Free energy of the four-state Potts antiferromagnet on the PtS net with two types of bond

The infinite PtS net has sites A, B, C and D in each cell (x,y,z). With a bare letter meaning cell 0, the bonds of type 1 are the translates of A–B, A–B(−1,0,0), A–D(0,0,−1) and A–D(−1,0,−1); those of type 2 are the translates of B–C, B–C(0,−1,0), C–D and C–D(0,1,0). Each site has one of the colours a, b, c, d, and δᵢⱼ is 1 for equal colours and 0 otherwise. The Boltzmann weight has a factor (3/4)^δᵢⱼ for each bond of type 1 and (1/8)^δᵢⱼ for each bond of type 2. Z sums these weights on a box of N sites with free boundaries. Bound p = lim (ln Z)/N, which is −βf per site.

Bounds are rounded outwards (lower ones down, upper ones up). Gaps and percentages come from the printed numbers.

Give the states a, b, c, d independent probabilities (2/9, 2/9, 1/3, 2/9) on A; (20/61, 20/61, 1/61, 20/61) on B and D; (1/16, 1/16, 13/16, 1/16) on C. By Gibbs–Bogoliubov, p is at least any state's entropy plus its mean log weight, here 1.0965 + (41/183) ln(3/4) + 0.0748 ln(1/8), so p ≥ 0.8765.

Order the sites by z, then y, then x, then letter, and write the weight as a product of one factor W per site, which depends on that site and on a few earlier ones, its shield. Summing over the last site turns its W into a number R(shield), and so on backwards, so each site multiplies Z by between min R and max R. Moving a positive factor from some sites in one W to their translates in another leaves p unchanged, and can make R more even. Each site is numbered 0, and its shield 1, 2, … is the first k of its list, but always includes those before the semicolon, with which it interacts.
A: B(−1,0,0), D(0,0,−1), D(−1,0,−1); C(0,−1,0), D(1,0,−1), C(1,−1,0), D(0,1,−1), D(1,1,−1)
B: A, C(0,−1,0); D(1,0,−1), D(0,0,−1), C(1,−1,0), D(0,1,−1), D(1,1,−1), D(−1,1,−1)
C: B; C(0,−1,0), D(0,1,−1), D(1,1,−1), D(−1,1,−1), D(−1,0,0), C(−1,0,0), C(1,−1,0)
D: C, C(0,−1,0); D(−1,0,0), C(1,−1,0), D(−2,0,0), C(2,−1,0), D(0,−1,0), D(1,−1,0)
Shield states are listed up to permuting the colours.

With nothing moved, only the sites that interact with site 0 matter.
A: W = (3/4)^(δ₀₁ + δ₀₂ + δ₀₃), so R(aaa) = 27/64 + 3 = 219/64, R(aab) = R(aba) = R(abb) = 9/16 + 3/4 + 2 = 53/16, R(abc) = 3×3/4 + 1 = 13/4.
B: W = (3/4)^δ₀₁ · (1/8)^δ₀₂, so R(aa) = 3/32 + 3 = 99/32, R(ab) = 3/4 + 1/8 + 2 = 23/8.
C: W = (1/8)^δ₀₁, and R = 1/8 + 3 = 25/8 always.
D: W = (1/8)^(δ₀₁ + δ₀₂), so R(aa) = 1/64 + 3 = 193/64, R(ab) = 2×1/8 + 2 = 9/4.
Hence 13/4 × 23/8 × 25/8 × 9/4 ≤ e^(4p) ≤ 219/64 × 99/32 × 25/8 × 193/64, and 1.046 ≤ p ≤ 1.151.

At k = 2, move factors from 1,2 of C to 0,2 of B and 1,2 of D to 0,2 of C.
A: W = (3/4)^(δ₀₁ + δ₀₂ + δ₀₃), so R(aaa) = 27/64 + 3 = 219/64, R(aab) = R(aba) = R(abb) = 9/16 + 3/4 + 2 = 53/16, R(abc) = 3×3/4 + 1 = 13/4.
B: W = (3/4)^δ₀₁ · (1/8)^δ₀₂ · (11/12)^δ₀₂, so R(aa) = 11/128 + 3 = 395/128, R(ab) = 3/4 + 11/96 + 2 = 275/96.
C: W = (1/8)^δ₀₁ · (12/11)^δ₁₂ · (4/3)^δ₀₂, so R(aa) = 2/11 + 3×12/11 = 38/11, R(ab) = 1/8 + 4/3 + 2 = 83/24.
D: W = (1/8)^(δ₀₁ + δ₀₂) · (3/4)^δ₁₂, so R(aa) = 3/256 + 3×3/4 = 579/256, R(ab) = 2×1/8 + 2 = 9/4.
Hence 13/4 × 275/96 × 38/11 × 9/4 ≤ e^(4p) ≤ 219/64 × 395/128 × 83/24 × 579/256, and 1.070 ≤ p ≤ 1.104.

At k = 4, move factors from 1,2 of A to 0,3 of B; 1,3 of A to 0,4 of B; 2,3 of A to 0,3 of D; 1,2 of B to 0,4 of A; 1,2 of C to 0,2 of B and 1,2 of D to 0,2 of C.
A: W = (3/4)^(δ₀₁ + δ₀₂ + δ₀₃) · (67/68)^(δ₁₂ + δ₁₃ + δ₂₃) · (14/13)^δ₀₄, so R(aaaa) = 0.43458 + 3×0.95653 ≈ 3.3042, R(aaab) = 0.40354 + 1.03011 + 2×0.95653 ≈ 3.3467, R(aaba) = R(abaa) = R(abbb) = 3.3064, R(aabb) = R(abab) = R(abba) = 3.3206, R(aabc) = R(abac) = R(abbc) = 3.3396, R(abca) = R(abcb) = R(abcc) = 3.3077, R(abcd) = 3.3269.
B: W = (3/4)^δ₀₁ · (1/8)^δ₀₂ · (68/67)^(δ₀₃ + δ₀₄) · (13/14)^δ₁₂ · (32/35)^δ₀₂, so R(aaaa) = 0.08199 + 3×0.92857 = 2.8677, R(aaab) = R(aaba) = 2.8804, R(aabb) = 2.8932, R(aabc) = 2.8930, R(abaa) = 2.8868, R(abab) = R(abba) = 2.8772, R(abac) = R(abca) = 2.8904, R(abbb) = 2.8677, R(abbc) = R(abcb) = 2.8809, R(abcc) = 0.7500 + 0.1143 + 1.0301 + 1 = 2.8944, R(abcd) = 2.8941.
C: W = (1/8)^δ₀₁ · (35/32)^δ₁₂ · (71/53)^δ₀₂, so R(aaaa) = R(aaab) = R(aaba) = R(aabb) = R(aabc) = 0.18315 + 3×1.09375 = 3.4644, and otherwise R = 3.4646.
D: W = (1/8)^(δ₀₁ + δ₀₂) · (68/67)^δ₀₃ · (53/71)^δ₁₂, so R(aaaa) = R(aaab) = 0.0118 + 3×0.7465 = 2.2513, R(aaba) = R(aabb) = R(aabc) = 0.01166 + 0.75762 + 2×0.74648 ≈ 2.2622, R(abca) = R(abcb) = R(abcc) = R(abcd) = 2×0.1250 + 1.0149 + 1 = 2.2649, and otherwise R = 2.2519.
Hence, rounding outwards, 3.3041 × 2.8676 × 3.4644 × 2.2512 ≤ e^(4p) ≤ 3.3467 × 2.8944 × 3.4647 × 2.2650, and 1.0756 ≤ p ≤ 1.0828.

Next, arbitrary moved factors are optimized for each side separately, the lower one by a local search. The upper bound is then the Markov entropy decomposition, which replaces the entropy per site by that of a site given its shield. Gaps are relative to Δ = p − 0.7945, the gain over uniformly random states, which is 0.285 at the midpoint of the best bounds.
k | shield states | p ≥ | p ≤ | gap/Δ | time
1 | 10 | 1.046 | 1.151 | 37% | 0.2 s
2 | 11 | 1.071 | 1.103 | 11% | 0.2 s
3 | 20 | 1.071 | 1.098 | 9.5% | 0.2 s
4 | 60 | 1.0772 | 1.0815 | 1.5% | 0.3 s
5 | 204 | 1.0779 | 1.0811 | 1.1% | 0.6 s
6 | 748 | 1.0786 | 1.0808 | 0.77% | 1 s
7 | 2,860 | 1.0788 | 1.0805 | 0.60% | 12 s
8 | 11,180 | 1.0789 | 1.0800 | 0.39% | 14 s

The Bethe approximation, 1.0749, lies 1.4% of Δ below the best lower bound. At k = 5, the upper bound is 1.151 with nothing moved, no better with one-site factors, 1.0814 with pairs and 1.0811 with triples, as with all factors.

The local distribution that attains the k = 8 upper bound has, uncertified, ⟨δᵢⱼ⟩ = 0.196 on type 1 and ⟨δᵢⱼ⟩ = 0.036 on type 2, against 0.224 and 0.075 in the product state. With the weight (1/8)^(δᵢⱼ) changed to w^(δᵢⱼ), w = 5/44 gives p ≤ 1.0767 and w = 11/80 gives p ≤ 1.0837. As p is convex in ln w, with slope ⟨δᵢⱼ⟩ on type 2, chords to p ≥ 1.0789 prove 0.023 ≤ ⟨δᵢⱼ⟩ ≤ 0.051, averaged over bonds of type 2.